Two coupled potential curves

(a) A particle on the line with two internal states has H = −d²/dx² + [[V₁, C], [C, V₂]] (ħ²/2m = 1), with V₁ = 4x², V₂ = x² + 4 and C = x/2. Enclose its lowest energy E₀.
(b) As in (a), with C = 2x.

Bounds are rounded outwards (lower ones down, upper ones up). Gaps and percentages come from the rounded numbers as printed.

(a) Each channel obeys −d²/dx² ≥ W′ − W² with a W of its own. So with Uᵢ = Vᵢ + Wᵢ′ − Wᵢ², H ≥ E if U₁ > E and (U₁ − E)(U₂ − E) ≥ C² everywhere.

Take W₁ = W₂ = x, and E = 2/3. Then
  U₁ − E = 3x² + 1/3
  U₂ − E = 13/3
  (U₁ − E)(U₂ − E) − C² = 51x²/4 + 13/9
so E₀ ≥ 2/3 > 0.666.

Take W₁ = 39x/20 and W₂ = x, and E = 23/12. Then
  U₁ − E = 79x²/400 + 1/30
  U₂ − E = 37/12
  (U₁ − E)(U₂ − E) − C² = 1723x²/4800 + 37/360
so E₀ ≥ 23/12 > 1.916.

Upper bound. Put exp(−a(x − bᵢ)²/2) in channel i, with overlap exp(−a(b₁ − b₂)²/4). For a = 2, b₁ = 0 and b₂ = 1, the channels' energies are 1 + 1 = 2 and 1 + 1/4 + 5 = 25/4, and their coupling is e^(−1/2)/4. So E₀ ≤ 33/8 − √((17/8)² + 1/(16e)) < 1.995.

So 1.916 ≤ E₀ ≤ 1.995, a gap of 4.0% of the height above the lower adiabatic curve's minimum (1.99). Numerically (uncertified) E₀ ≈ 1.9884. On the same scale the lower bounds 0.666 and 1.916 miss it by 66% and 3.6%, and the upper by 0.33%.

(b) Take W₁ = W₂ = x, and E = 3/4. Then
  U₁ − E = 3x² + 1/4
  U₂ − E = 17/4
  (U₁ − E)(U₂ − E) − C² = 35x²/4 + 17/16
so E₀ ≥ 3/4 = 0.75.

Take W₁ = 5x/3 and W₂ = x, and E = 13/8. Then
  U₁ − E = 11x²/9 + 1/24
  U₂ − E = 27/8
  (U₁ − E)(U₂ − E) − C² = x²/8 + 9/64
so E₀ ≥ 13/8 = 1.625.

For a = 2, b₁ = 0 and b₂ = 1, the channels' energies are 1 + 1 = 2 and 1 + 1/4 + 5 = 25/4, and their coupling is e^(−1/2). So E₀ ≤ 33/8 − √((17/8)² + 1/e) < 1.916.

So 1.625 ≤ E₀ ≤ 1.916, a gap of 16% of the height above the lower adiabatic curve's minimum (1.81). Numerically (uncertified) E₀ ≈ 1.8081. On the same scale the lower bounds 0.750 and 1.625 miss it by 58% and 10%, and the upper by 6.0%.